Using the spin of an open shell in a 2-RDM bound: 5 electrons in 6 orbitals of the radical cation of thioacrolein with its H5–C1–C2–C3 dihedral at 92°

C₃H₄S⁺, the radical cation of thioacrolein (SMILES C=CC=S, with its heavy atoms numbered from the left), turned about its C1–C2 bond so that the dihedral H5–C1–C2–C3 is 92° (from 180°). Bond lengths in Å: C2–C3 1.43; C3–S 1.62. We keep 5 electrons in 6 localized ROHF/6-31G orbitals of the doublet, and freeze the other 32. Filled in the mean field: 1 = σ(C3–S), 2 = π(C2–C3). Half filled: 3 = p(S). Empty: 4 = p(C1), 5 = π*(C2–C3), 6 = σ*(C3–S).

H = Σ h_pq E_pq + ½ Σ (pq|rs)(E_pq E_rs − δ_qr E_ps), where E_pq = a_p†a_q + b_p†b_q, and a and b annihilate up and down electrons. Our bounds are for this finite model, defined by these rounded integrals, with h_pq = h_qp, (pq|rs) = (qp|rs) = (rs|pq) and all others zero. Repulsion integrals under 5 were replaced by their mean field. All energies are in millihartree.
h11 = −2793, h22 = −1927, h33 = −1853, h44 = −1243, h55 = −1798, h66 = −1728, h12 = −1, h13 = −10, h14 = 31, h16 = −143, h23 = −17, h24 = 57, h25 = 206, h34 = 12, h35 = 1, h36 = 2, h45 = −25, h46 = 3, h56 = −4
(11|11) = 666, (11|22) = 336, (11|33) = 403, (11|44) = 181, (11|55) = 412, (11|66) = 556, (22|22) = 443, (22|33) = 222, (22|44) = 291, (22|55) = 429, (22|66) = 309, (33|33) = 473, (33|44) = 143, (33|55) = 266, (33|66) = 398, (44|44) = 589, (44|55) = 261, (44|66) = 173, (55|55) = 464, (55|66) = 382, (66|66) = 517
(12|12) = 14, (13|13) = 23, (15|15) = 23, (16|16) = 127, (24|24) = 7, (25|25) = 126, (26|26) = 8, (36|36) = 23, (56|56) = 22
(11|14) = −21, (11|16) = 63, (11|23) = 8, (11|24) = −15, (11|25) = −106, (11|34) = −6, (11|35) = 5, (11|45) = 10, (11|46) = −7, (22|13) = 5, (22|16) = 72, (22|23) = −12, (22|24) = −19, (22|25) = 28, (22|35) = −9, (22|45) = −8, (22|46) = −5, (33|14) = −11, (33|16) = −65, (33|23) = 13, (33|24) = −8, (33|25) = −39, (33|34) = −7, (33|35) = 10, (33|45) = 6, (44|14) = 16, (44|16) = 28, (44|23) = −8, (44|24) = 29, (44|25) = 53, (44|34) = 13, (44|35) = −7, (44|45) = −7, (44|46) = −5, (55|14) = −8, (55|16) = 89, (55|23) = −7, (55|24) = −19, (55|25) = −29, (55|35) = −5, (55|46) = −7, (66|14) = −17, (66|16) = 42, (66|23) = 8, (66|24) = −13, (66|25) = −94, (66|34) = −6, (66|35) = 6, (66|45) = 9, (66|46) = −5
(12|15) = −17, (12|26) = 10, (12|56) = −16, (13|25) = 5, (13|36) = −21, (14|25) = 6, (15|26) = −13, (15|56) = 19, (16|23) = −5, (16|25) = −39, (16|46) = −7, (23|25) = −7, (25|35) = −7, (25|45) = −13, (26|56) = −12

How cheaply can we narrow the window on the energy E of the lowest doublet, and how much comes from its spin alone? The variational 2-RDM (two-electron reduced density matrix) lower bound, or bootstrap, is a semidefinite program. Its unknowns are the one- and two-body moments (expectation values), and it minimizes ⟨H⟩ under conditions that the true state meets. The moments that it finds, the minimizer, need not be those of any state. They can be taken real, and averaged over spin rotations. For an open shell, averaging over rotations makes the program smaller but the bound weaker. We start with the sum rules ⟨N⟩ = 5, ⟨E_pq N⟩ = 5⟨E_pq⟩ and ⟨S²⟩ = ¾, and with ⟨O†O⟩ ≥ 0 for every O that removes two electrons (the P condition), adds two (Q) or moves one (G). Our plan from the start is to take the state with Sz = S in place of the average over rotations. In the first step we compare that with some cheap conditions, and then we set a target for the gap. At each later step we try further conditions, going on to larger ones, up to a limit, if none gains much. We shortlist them by their results, and from that list keep the cheapest that meets the target, or else the cheapest that gains at least three quarters as much as the best.

For orbital 1, say, α1 = a1†a1, β1 = b1†b1, α1′ = 1 − α1, n1 = E11, m1 = 2 − n1, S1 is its spin, and z1, s1 and d1 project on zero, single and double occupation. A configuration lists the number of electrons in each orbital. The upper bound comes from a trial state, here the lowest doublet eigenvector, at −7677.781. Its main configurations, with their weights rounded down, are 221000 95.6%, 201020 3.3%, 021002 0.42%, 111011 0.19%, 211010 0.12%, 121001 0.10%. Numbers are computed in floating point unless they are called proved. Proved bounds are rounded outwards. Unproved energies and gains can be off by 1 in their last digit, as we round them so that they add up. Working uses the printed numbers, an expectation value given without working uses the unrounded moments, and a 0 may be a small number rounded.

Step 1. P, Q and G give −7681.051, which leaves a gap of 3.270. We show a few of the moments, rounded, in units of 10⁻⁵. We mostly pick ones that differ a lot from the trial state's, or that a test below depends on.
moment | meaning | trial state | minimizer
z1 | σ(C3–S) empty | 462 | 708
m1m2 | holes in σ(C3–S) times holes in π(C2–C3) | 304 | 1115
m1n5 | holes in σ(C3–S) times electrons in π*(C2–C3) | 348 | 1154
S1·S4 | spin correlation of σ(C3–S) and p(C1) | −8 | −31
S1·S5 | spin correlation of σ(C3–S) and π*(C2–C3) | 42 | 58
E61 | an electron from σ(C3–S) to σ*(C3–S) | −738 | −593
E31E63 | electrons from σ(C3–S) to p(S) and from p(S) to σ*(C3–S) | 4669 | 8519
Against the trial state, the minimizer changes the terms of H that move no electrons by +3.69. Among the others, it saves most on moving an electron from σ(C3–S) to σ*(C3–S) (−1.82), then a pair from σ(C3–S) to σ*(C3–S) (−1.77), then two electrons from σ(C3–S) and π(C2–C3) to π*(C2–C3) and σ*(C3–S) (−1.55).

In this step we search separately for inequalities that involve the total spin, and reserve up to two numbered tests for them, even if other kinds of test promise more. To find the other numbered tests, we scan thousands of simple inequalities and equations at the minimizer, and pick a few that it breaks, favouring short ones with a large estimated gain. For contrast, we sometimes add one that it meets.

(1) While σ(C3–S) holds one electron, the other orbitals have spin 0 or 1, to make ½ in all. Then S1·S = ½(S² + S1² − (S − S1)²) is ¾ or −¼. So S1·S ≥ −¼ s1.
⟨S1·S⟩ = ⟨¾ s1 + S1·S2 + S1·S3 + S1·S4 + S1·S5 + S1·S6⟩ = ¾(95) + (−96) + (−75) + (−31) + 58 + (−32) ≈ −105
⟨¼ s1 + S1·S⟩ = ¼(95) + (−105) ≈ −81, which is impossible. The trial state gives 127. Mixing in 81/208 ≈ 39% of the trial state would repair it, so alone it can close at most that much of the gap.

(2) The spin of π*(C2–C3) can couple to σ(C3–S) only while that holds one electron, and S1·S5 is −¾ in a singlet and ¼ in a triplet. So S1·S5 ≤ ¼ s1.
⟨¼ s1 − S1·S5⟩ = ¼(95) − 58 ≈ −34, which is impossible. The trial state gives 39. So alone it can close at most 34/73 ≈ 47% of the gap.

Erdahl's T1 condition is ⟨O†O + OO†⟩ ≥ 0 for any sum O of products of three annihilators. The three-body terms cancel.
(3) This tests the amplitude for moving an electron from σ(C3–S) to σ*(C3–S) with the T1 operators u = a1b3a6, v = a1b1a3 and w = a3a6b6, writing (u,v) for ⟨u†v + vu†⟩.
(u,u) = ⟨α1β3α6 + α1′β3′α6′⟩ = ⟨α1′ − α1′β3 − α1′α6 + β3α6⟩ = 756 − 324 − 748 + 340 = 24
(v,v) = ⟨α1β1α3 + α1′β1′α3′⟩ = ⟨α3 + α1′β1′ − α1′α3 − β1′α3⟩ = 50008 + 708 − 374 − 324 = 50018
(w,w) = ⟨α3α6β6 + α3′α6′β6′⟩ = ⟨1 − α3 − α6 − β6 + α3α6 + α3β6 + α6β6⟩ = 100000 − 50008 − 753 − 753 + 350 + 340 + 738 = 49914
(u,v) = ⟨a6†b3†b1a3⟩ = 2754
(u,w) = ⟨−a3†b6†b3a1⟩ = −2754
(v,w) = ⟨a6†b6†b1a1⟩ = −7379
For O = 20u − v + w, (O,O) = 400(24) + 50018 + 49914 − 40(2754) + 40(−2754) − 2(−7379) = −96030, which is impossible. The trial state gives 40851.

T2 is like T1, but for products of a creator followed by two annihilators. T2′ extends T2 by letting each of its two squares add its own single annihilators, on any of the same orbitals, to O. Three sets in braces give the orbitals for each of O's three factors. Doublet or quartet limits O to that spin. We can ask that a few orbitals have a positive reduced density matrix, with only the electron numbers and spins that the other orbitals can complete. Its higher moments are new unknowns, shared with any other condition on those orbitals.
A condition's cost is its number of Lagrange multipliers: one for an equation or inequality, and r(r + 1)/2 for each spin block with r rows, which makes 2034 for P, Q and G. Its least eigenvalue is that of its matrix at the current minimizer, in the moments' units, with a row for each distinct product of operators. Its gain is the rise in the bound when we add it and solve again. A density matrix has a row for each allowed state. Higher moments are chosen to make the least eigenvalue as large as possible, even where kept conditions share them.
Instead of averaging over rotations, we can take the member |ψ⟩ of the multiplet with Sz = S. Its up and down moments are then separate unknowns, the sum rules say that N↑ − 3, N↓ − 2 and S₊ = Σ a_p†b_p annihilate it, and each block has one change in Sz instead of one spin.
To search for good orbitals for a type of condition, we estimate the gains of many choices, solve with up to three of the most promising, and list the best. Other candidates may just take the orbitals of a numbered test. In all we solve with 16 conditions, and list 10.
condition | cost | least eigenvalue | gain
(1) alone | 1 | – | 0.019
(2) alone | 1 | – | 0.034
(1) for every choice of orbitals | 6 | – | 0.019
T1 on {3}{1,6}{1,6} | 11 | −352 | 0.856
density matrix of {1,5} | 15 | −18 | 0.039
density matrix of {1,3,6} | 104 | −38 | 1.172
T2′ on {1,6}†{3,6}{1,2,3} | 520 | −495 | 1.129
quartet T2 on {1,2,3}†{1,3,5}{2,3,4,5,6} | 666 | −238 | 0.863
T2 on {1,2,3,6}†{1,6}{1,3,5,6} | 1386 | −493 | 1.418
P, Q and G for Sz = S | 5772 | – | 1.470
Taking Sz = S gains most in this table, but we put a low cap on the others' cost. Adding all of T1 instead would gain 2.675 at a cost of 2695. As planned, we take Sz = S from now on, and the gap falls to 1.800. We set a target of 0.2.

Step 2. The unit is now 10⁻⁴.
moment | meaning | trial state | minimizer
m1m2 | holes in σ(C3–S) times holes in π(C2–C3) | 30 | 96
m2n5 | holes in π(C2–C3) times electrons in π*(C2–C3) | 1413 | 1457
α3 − β3 | spin density of p(S) | 9979 | 9955
α4 − β4 | spin density of p(C1) | 0 | 18
E61² | a pair from σ(C3–S) to σ*(C3–S) | −1336 | −1436

(4) X = α2′ + β2′ − α4 − α5 takes integer values, so X(X − 1) ≥ 0.
⟨½X(X − 1)⟩ = ⟨α4 + α5 + α2′β2′ − α2′α4 − β2′α4 − α2′α5 − β2′α5 + α4α5⟩ = 22 + 376 + 356 − 19 − 18 − 372 − 364 + 12 = −7, which is impossible. The trial state gives 1.7.

(5) In a doublet, the spins of σ(C3–S) and σ*(C3–S) are correlated equally along every axis, since 3 S1z S6z − S1·S6 has spin 2, which can't couple ½ to ½.
⟨3 S1z S6z − S1·S6⟩ = ⟨−½ α1′α6 + ½ β1′α6 + ½ α1′β6 + a1†b6†b1a6 − ½ β1′β6⟩ = −½(68) + ½(64) + ½(57) + 2 − ½(63) = −3, which is impossible.

Braces limit O to some orbitals. Spin-resolved P, Q and G count only the part of O|ψ⟩ whose spin equals its Sz = M ≥ 0. With O′ = [S₊, O] and O″ = [S₊, O′], its squared norm is ⟨O†O⟩ − ⟨O′†O′⟩/(2M + 2) + ⟨O″†O″⟩/(2(2M + 2)(2M + 3)). The quadrupole sum rules say that all two-body operators of spin 2 have zero expectation in a doublet.
We solve with 15 conditions, and list 10.
condition | cost | least eigenvalue | gain
(4) for every choice of orbitals | 60 | – | 0.036
T2 on {2,5}†{1,6}{1,6} | 116 | −18 | 0.537
T2 on {1,5} | 116 | −5.5 | 0.009
quadrupole sum rules | 120 | – | 0.120
density matrix of {1,5,6} | 218 | – | 0.575
T2′ on {1,5}†{1}{5,6} | 362 | −9.5 | 0.069
T1 on {1,5,6}{1,5,6}{2,5,6} | 482 | −21 | 0.911
spin-resolved Q | 786 | −5.8 | 0.018
spin-resolved P | 786 | −4.0 | 0.040
spin-resolved G | 3294 | −16 | 0.250
We keep T1 on {1,5,6}{1,5,6}{2,5,6}, and the gap falls to 0.889.

Step 3. The unit is now 10⁻⁵.
moment | meaning | trial state | minimizer
n4 | electrons in p(C1) | 51 | 259
m1m2 | holes in σ(C3–S) times holes in π(C2–C3) | 304 | 930
α3 − β3 | spin density of p(S) | 99793 | 99526
α4 − β4 | spin density of p(C1) | 0 | 137
E61E52 | electrons from σ(C3–S) to σ*(C3–S) and from π(C2–C3) to π*(C2–C3) | 6649 | 7220

(6) The spin of π*(C2–C3) can't pair fully with π(C2–C3) and σ*(C3–S) at once. They have spin j ≤ 1, and its product with a spin ½ is at least −(j + 1)/2. So S5·(S2 + S6) ≥ −s5.
⟨s5 + S2·S5 + S5·S6⟩ = 335 + (−167) + (−133) = 35, so it holds. The trial state gives 74.

(7) In a doublet, the spins of π(C2–C3) and p(S) are correlated equally along every axis, since S2·S3 − 3 S2z S3z has spin 2, which can't couple ½ to ½.
⟨S2·S3 − 3 S2z S3z⟩ = ⟨½ α2′α3 − ½ β2′α3 − ½ α2′β3 − a2†b3†b2a3 + ½ β2′β3⟩ = ½(3566) − ½(3631) − ½(65) − 81 + ½(181) = −55.5, which is impossible.

We solve with 20 conditions, and list 12.
condition | cost | least eigenvalue | gain
T2 on {2,3} | 116 | −46 | 0.009
quadrupole sum rules | 120 | – | 0.105
density matrix of {1,5,6} | 218 | – | 0.195
T1 on {2,5}{1,2,3}{1,2,3} | 400 | −92 | 0.124
spin-resolved P | 786 | −38 | 0.027
spin-resolved Q | 786 | −22 | 0.002
T2′ on {1,5}†{1,6}{1,5,6} | 854 | −57 | 0.111
T2 on {1,2,5}†{1,6}{1,5,6} | 1212 | −66 | 0.174
T2 on {1,2,6} | 1422 | −53 | 0.118
T1 on {1,2,3,5,6} | 2660 | −151 | 0.413
T2 on {1,2,5}†{1,2}{1,2,5,6} | 2892 | −71 | 0.164
spin-resolved G | 3294 | −103 | 0.085
We keep T1 on {1,2,3,5,6}, and the gap falls to 0.476.

Step 4.
moment | meaning | trial state | minimizer
d5 | π*(C2–C3) doubly occupied | 3453 | 3486
n4 | electrons in p(C1) | 51 | 214
α3 − β3 | spin density of p(S) | 99793 | 99686
α4 − β4 | spin density of p(C1) | 0 | 83
E61E52 | electrons from σ(C3–S) to σ*(C3–S) and from π(C2–C3) to π*(C2–C3) | 6649 | 7033
Against the trial state, the minimizer changes the terms of H that move no electrons by +0.84. Among the others, it saves most on moving two electrons from σ(C3–S) and π(C2–C3) to π*(C2–C3) and σ*(C3–S) (−0.39), then two electrons from σ(C3–S) and π(C2–C3) to p(C1) and π*(C2–C3) (−0.22), then a pair from π(C2–C3) to π*(C2–C3) (−0.14).

(8) This tests the amplitude for moving two electrons from σ(C3–S) and π*(C2–C3) to π(C2–C3) and σ*(C3–S) with the T2 operators u = b5†a2a5, v = b6†a2a6 and w = b6†a1a5.
(u,u) = ⟨α2α5β5′ + α2′α5′β5⟩ = ⟨α5 − α2′α5 + α2′β5 − α5β5⟩ = 3666 − 3636 + 3494 − 3486 = 38
(v,v) = ⟨α2α6β6′ + α2′α6′β6⟩ = ⟨α6 − α2′α6 + α2′β6 − α6β6⟩ = 680 − 119 + 114 − 466 = 209
(w,w) = ⟨α1α5β6′ + α1′α5′β6⟩ = ⟨α5 − α1′α5 + α1′β6 − α5β6⟩ = 3666 − 85 + 490 − 129 = 3942
(u,v) = ⟨−a5†b6†b5a6⟩ = −94
(u,w) = ⟨−a2†b6†b5a1⟩ = −458
(v,w) = ⟨a2†a6†a5a1⟩ = 631
For O = 12u + 2v + w, (O,O) = 144(38) + 4(209) + 3942 + 48(−94) + 24(−458) + 4(631) = −2730, which is impossible. The trial state gives 1630. So alone it can close at most 2730/4360 ≈ 63% of the gap.

(9) In a doublet, the spins of π(C2–C3) and π*(C2–C3) are correlated equally along every axis, since 3 S2z S5z − S2·S5 has spin 2, which can't couple ½ to ½.
⟨3 S2z S5z − S2·S5⟩ = ⟨−½ α2′α5 + ½ β2′α5 + ½ α2′β5 + a2†b5†b2a5 − ½ β2′β5⟩ = −½(3636) + ½(3538) + ½(3494) + 109 − ½(3636) = −11, which is impossible.

We solve with 17 conditions, and list 12. From a long list like this one we also drop some at random, but never the best of all.
condition | cost | least eigenvalue | gain
(8) alone | 1 | – | 0.009
(8) with any coefficients | 6 | −18 | 0.009
T2 on {1,2} | 116 | 66 | 0.000
quadrupole sum rules | 120 | – | 0.038
density matrix of {1,5,6} | 218 | – | 0.035
spin-resolved P | 786 | −14 | 0.007
spin-resolved Q | 786 | −3.7 | 0.000
density matrices of {1,2,6}, {1,4,6}, {1,5,6} and {2,5,6} | 872 | – | 0.122
T2 on {1,2,5}†{1,6}{1,4,5,6} | 2892 | −47 | 0.107
spin-resolved G | 3294 | −62 | 0.030
T2 on {1,2,5,6} | 8432 | −39 | 0.123
all of T1 | 8610 | −68 | 0.267
We keep all of T1, and the gap falls to 0.209.

Step 5.
moment | meaning | trial state | minimizer
n4 | electrons in p(C1) | 51 | 151
m2n4 | holes in π(C2–C3) times electrons in p(C1) | 60 | 206
α3 − β3 | spin density of p(S) | 99793 | 99713
α4 − β4 | spin density of p(C1) | 0 | 53
E61E52 | electrons from σ(C3–S) to σ*(C3–S) and from π(C2–C3) to π*(C2–C3) | 6649 | 6865

(10) In a doublet, the spins of π(C2–C3) and p(C1) are correlated equally along every axis, since S2·S4 − 3 S2z S4z has spin 2, which can't couple ½ to ½.
⟨S2·S4 − 3 S2z S4z⟩ = ⟨½ α2′α4 − ½ β2′α4 − ½ α2′β4 − a2†b4†b2a4 + ½ β2′β4⟩ = ½(61) − ½(72) − ½(28) − 15 + ½(45) = −12, which is impossible.

We solve with 8 conditions, and list 7.
condition | cost | least eigenvalue | gain
quadrupole sum rules | 120 | – | 0.019
spin-resolved P | 786 | −6.4 | 0.004
spin-resolved Q | 786 | −1.4 | 0.000
T2 on {2,5,6}†{5,6}{1,2,5} | 2592 | −22 | 0.014
spin-resolved G | 3294 | −14 | 0.006
T2′ on {1,2,5,6}†{1,2,5}{2,5,6} | 8432 | −28 | 0.038
T2 on {1,2,5,6} | 8432 | −30 | 0.052
We keep the quadrupole sum rules, and the gap falls to 0.190.

That meets the target. All three spin-resolved conditions and the quadrupole sum rules, in place of our additions, would leave 1.498. Leaving out each addition in turn would lose 0.000, 0.000, 0.248 and 0.019. So T1 on {1,2,3,5,6}, the costliest that the target can spare, could now be dropped, which would save 2660 and leave a gap of 0.190. For comparison, P, Q and G for Sz = S would leave 0.209 with all of T1 at a cost of 8610, or 0.006 with all of T2′ at a cost of 109632.

For the conditions that we kept, the Lagrange multipliers write H as a constant plus terms with nonnegative expectation values (a sum-of-squares certificate, too long to print). Rounding them and the trial state, checking in exact arithmetic and rounding the result outwards proves −7677.972 ≤ E ≤ −7677.781.
Evaluating the certificate in the trial state shows where the remaining gap is, rounded so as to add up: 0.014 in P, 0.102 in G and 0.074 in all of T1. The other conditions have under 0.001 each.